Positive kernels for the spin-½ chain with Ising couplings (3/4)^(r − 1), a transverse field and short-range Ising bonds

Each site n ∈ ℤ has a spin Sₙ of length ½ (ħ = 1), and

H = Σₙ Σᵣ J(r) SˣₙSˣₙ₊ᵣ + Σₙ [−Sᶻₙ − 0.5 SˣₙSˣₙ₊₁],

with J(r) = (3/4)^(r − 1) for every r ≥ 1. Bound the ground-state energy per site, e, with no cut-off on the range.

Bounds are rounded outwards (lower ones down, upper ones up), and each term of a lower bound, such as the self-energy, is rounded down. Gaps and percentages come from the printed numbers.

For a block of ℓ adjacent spins with total spin T, let Q(ℓ) = (Tˣ)² ≥ 0. Summed over positions, it holds each pair at distance r < ℓ with weight 2(ℓ − r), and each (Sˣₙ)² with weight ℓ. Since J = 1, 3/4, 9/16, 27/64, 81/256, 243/1024, … is convex, the numbers a(ℓ) = [J(ℓ − 1) − 2J(ℓ) + J(ℓ + 1)]/2 are positive: a(4) = 9/512, a(5) = 27/2048, a(6) = 81/8192, a(7) ≈ 0.00742, …. Per site, the sum of a(ℓ)Q(ℓ) over ℓ ≥ 4 is ½G(0) (Sˣₙ)² + Σᵣ G(r) SˣₙSˣₙ₊ᵣ, where G equals J for r ≥ 3 and continues inwards along a straight line, G(2) = 45/64, G(1) = 27/32 and G(0) = 63/64. G is called a positive kernel because this operator is nonnegative. Odd blocks have half-integer spin and Q ≥ 1/4, so it is even at least (1/4)[a(5) + a(7) + …] ≥ 0.0075.

Taking that operator out of H leaves J − G = 5/32 at r = 1 and 3/64 at r = 2, the short-range terms, and the self-energy −(63/128) (Sˣₙ)² = −63/512. Apart from that constant, this is the sum of the translates of

K = −(11/64) (Sˣ₁Sˣ₂ + Sˣ₂Sˣ₃) + (3/64) Sˣ₁Sˣ₃ − (1/3) (Sᶻ₁ + Sᶻ₂ + Sᶻ₃),

and so at least K's lowest level per site. The sectors of K begin at −0.5055 for even parity of the number of steps down from all spins up and −0.223 for odd. So e ≥ −0.5055 − 0.1231 + 0.0075 = −0.6211.

A matrix-product state of bond dimension 24, with blocks of over 49 spins bounded piecewise by Cauchy–Schwarz, gives e ≤ −0.524. It has ⟨Q(4)⟩ = 0.81, ⟨Q(5)⟩ = 0.95, ⟨Q(6)⟩ = 1.07, ⟨Q(7)⟩ = 1.20 and ⟨Q(12)⟩ = 1.82. Its Σ a(ℓ)[⟨Q(ℓ)⟩ − min Q(ℓ)] over 4 ≤ ℓ ≤ 49 is 0.0763, which is 79% of the gap from −0.524 down to −0.6211.

Using only blocks with ℓ ≥ 6 gives G(0), …, G(4) ≈ 0.7119, 0.6328, 0.5537, 0.4746, 0.3955, so J − G ≈ 0.3672, 0.1963, 0.0879, 0.0264. Sharing each remaining term unevenly among its copies on five spins gives

K = −0.02 Sˣ₁Sˣ₂ − 0.0464 Sˣ₂Sˣ₃ − 0.0464 Sˣ₃Sˣ₄ − 0.02 Sˣ₄Sˣ₅ + 0.08 Sˣ₁Sˣ₃ + 0.0363 Sˣ₂Sˣ₄ + 0.08 Sˣ₃Sˣ₅ + 0.04395 Sˣ₁Sˣ₄ + 0.04395 Sˣ₂Sˣ₅ + 0.0264 Sˣ₁Sˣ₅ − 0.16 Sᶻ₁ − 0.16 Sᶻ₂ − 0.36 Sᶻ₃ − 0.16 Sᶻ₄ − 0.16 Sᶻ₅.

The sectors of K begin at −0.50342 for even parity and −0.367 for odd. So e ≥ −0.5035 − 0.0890 (self-energy) + 0.0042 (odd blocks) − 0.0001 (rounding of the couplings) = −0.5884.

Below, couplings that fit in a cluster are bounded by minimizing over density matrices with equal left and right marginals. The longer ones are each set to their least value, −0.25 J(r), or absorbed in a kernel that equals J at those distances. It is the straight line, or an optimized one that may hold any squares of weighted sums of 25 adjacent spins and reweight the odd blocks. A gap is the distance to −0.524 as a fraction of |e| ≈ 0.524.

spins | ΣJ beyond the cluster | bond by bond | gap | straight line | gap | optimized | gap | its time
3 | 2.3 | −1.104 | 111% | −0.620 | 18% | −0.602 | 15% | 0.07 s
4 | 1.7 | −0.971 | 85% | −0.601 | 15% | −0.584 | 11% | 0.07 s
5 | 1.3 | −0.865 | 65% | −0.588 | 12% | −0.573 | 9.4% | 0.08 s
6 | 0.95 | −0.783 | 49% | −0.575 | 9.7% | −0.564 | 7.6% | 0.1 s
7 | 0.71 | −0.720 | 37% | −0.566 | 8.0% | −0.557 | 6.3% | 0.9 s

Altogether −0.557 ≤ e ≤ −0.524. The lower bound comes from the table's optimized entry for seven spins, by a separate certificate that is not printed. On seven spins the optimized kernel leaves a gap of 0.033, 5.9 times smaller than the 0.196 from bounding far bonds one by one. The kernels there, and the uncertified means of SˣₙSˣₙ₊ᵣ, are:

r | J | straight-line G | optimized G | mean with the optimized G | in the trial state
0 | – | 0.49 | 0.35 | – | –
1 | 1.0 | 0.44 | 0.31 | −0.001 | −0.007
2 | 0.75 | 0.40 | 0.29 | −0.024 | −0.028
3 | 0.56 | 0.36 | 0.26 | −0.021 | −0.017
4 | 0.42 | 0.31 | 0.24 | −0.021 | −0.008
5 | 0.32 | 0.27 | 0.22 | −0.024 | −0.003
6 | 0.24 | 0.22 | 0.19 | −0.001 | −0.001